A particle in a floor plan of eleven rectangles

· A · · ·
· B C · ·
D E F G H
I J · · ·
K · · · ·

The columns are 1, 2, 1, 3 and 1 wide, and the rows, from the top, 1, 4, 1, 1 and 2 high. Bound the lowest eigenvalue λ of the continuum −∇² in the lettered region, with ψ = 0 on its walls. Is the five-point finite-difference eigenvalue a bound here?

Bounds are rounded outwards (lower ones down, upper ones up). Gaps and percentages come from the printed bounds.

Enlarging the region lowers λ, so the enclosing 8×9 box gives λ ≥ π²(1/64 + 1/81) ≥ 0.2760. Rounding it into a disc of the same area 27 also lowers it (Faber–Krahn), so λ ≥ 2.4048²π/27 ≥ 0.6728. Along a wall-to-wall chord of length ℓ, the kinetic energy is at least π²/ℓ² per unit probability. Summed over the axis-parallel chords through a point, 1/ℓ² is 1/64 + 1/49 = 113/3136 in E; 1/64 + 1/25 = 89/1600 in F; 1/64 + 1/16 = 5/64 in D; 1/49 + 1/9 = 58/441 in B and J; 1/25 + 1/9 = 34/225 in C; 1/16 + 1/9 = 25/144 in I; and no less in A, G, H and K. So λ ≥ 113π²/3136 ≥ 0.3556.

The inscribed 3×5 rectangle BCEF gives λ ≤ 34π²/225 ≤ 1.492. A better trial state mixes the normalized ground states of three rectangles, each extended by zero: u₁ on BCEF (3×5, level 1.492), u₂ on ABEJ (2×7, level 2.669) and u₃ on DEIJ (3×2, level 3.565). Where they overlap, (∫uᵢuⱼ, ∫∇uᵢ·∇uⱼ) is (0.772, 1.01) for u₁u₂; (0.0548, −0.214) for u₁u₃; (0.234, 0.305) for u₂u₃. These are rounded to the safe side, and ψ = 20u₁ + 2u₂ + 3u₃ has ∫ψ² ≥ 484.144 and ∫|∇ψ|² ≤ 698.341, so λ ≤ 1.443.

Hersch's method gives each shared edge its own number p, and adds p∫ψ² over that edge to the energy on one side and −p∫ψ² on the other, which changes nothing in total. Each rectangle then separates into intervals with these Robin coefficients at their ends (∞ at walls), and λ is at least the lowest rectangle's level. The table gives each interval's two coefficients and its ground state, with rounded constants and coordinates measured within the rectangle, and adds up the exact levels, each rounded down.

rectangle | x ends: ground state | y ends: ground state | level ≥
A | (∞, ∞): sin(πx/2) | (−1.36, ∞): sinh(1.08(1−y)) | 2.467 − 1.161 = 1.306
B | (∞, 0.64): sin(1.06x) | (0.19, 1.36): sin(0.423(4−y) + 0.30) | 1.118 + 0.178 = 1.296
C | (−0.64, ∞): sin(1.00(1−x)) | (0.36, ∞): sin(0.540(4−y)) | 1.005 + 0.291 = 1.296
D | (∞, −1.6): sinh(1.43x) | (0.48, ∞): sin(1.83(1−y)) | −2.031 + 3.340 = 1.309
E | (1.6, 0.91): sin(0.916x + 0.52) | (0.95, −0.19): cos(0.678y − 0.95) | 0.839 + 0.459 = 1.298
F | (−0.91, 2.92): sinh(0.626(1−x) + 0.22) | (∞, −0.36): sin(1.30y) | −0.392 + 1.692 = 1.300
G | (−2.92, 2.94): sinh(2.92(3−x) + 2.8) | (∞, ∞): sin(πy) | −8.527 + 9.869 = 1.342
H | (−2.94, ∞): sinh(2.92(1−x)) | (∞, ∞): sin(πy) | −8.545 + 9.869 = 1.324
I | (∞, −0.74): sin(0.861x) | (2.92, −0.48): sin(0.750y + 0.25) | 0.740 + 0.562 = 1.302
J | (0.74, ∞): sin(1.08(2−x)) | (∞, −0.95): sin(0.385y) | 1.176 + 0.148 = 1.324
K | (∞, ∞): sin(πx) | (∞, −2.92): sinh(2.92y) | 9.869 − 8.527 = 1.342

Hence λ ≥ 1.296, set by B and C. Subdividing tightens this. Each row below uses the optimal p on its grid for the lower bound, and Rayleigh–Ritz with piecewise biquadratic functions for the upper one. Graded parts grow as 1:3:5:… from both ends.

parts per side | numbers p | functions | lower | upper | gap/upper | time
1 | 12 | 25 | 1.298 | 1.384 | 6.2% | 8 ms
2 equal | 68 | 137 | 1.324 | 1.368 | 3.2% | 20 ms
4 equal | 312 | 625 | 1.341 | 1.363 | 1.6% | 40 ms
8 equal | 1328 | 2657 | 1.3511 | 1.3608 | 0.71% | 0.1 s
8 graded | 1328 | 2657 | 1.3553 | 1.3599 | 0.34% | 0.1 s
16 graded | 5472 | 10945 | 1.3583 | 1.3597 | 0.10% | 0.5 s

The certificate's 1.296 closes 91% of the gap between Faber–Krahn's 0.6728 and the upper bound 1.3597.

On a box, the five-point Laplacian always underestimates λ. On this region it gives, in floating point:

spacing | inner points | eigenvalue | verdict
1/2 | 75 | 1.3626 | too high
1/3 | 193 | 1.3658 | too high
1/4 | 365 | 1.3654 | too high
1/6 | 871 | 1.3640 | too high
1/8 | 1593 | 1.3630 | too high
1/12 | 3685 | 1.3618 | too high
1/16 | 6641 | 1.3612 | too high

So it is not a lower bound here.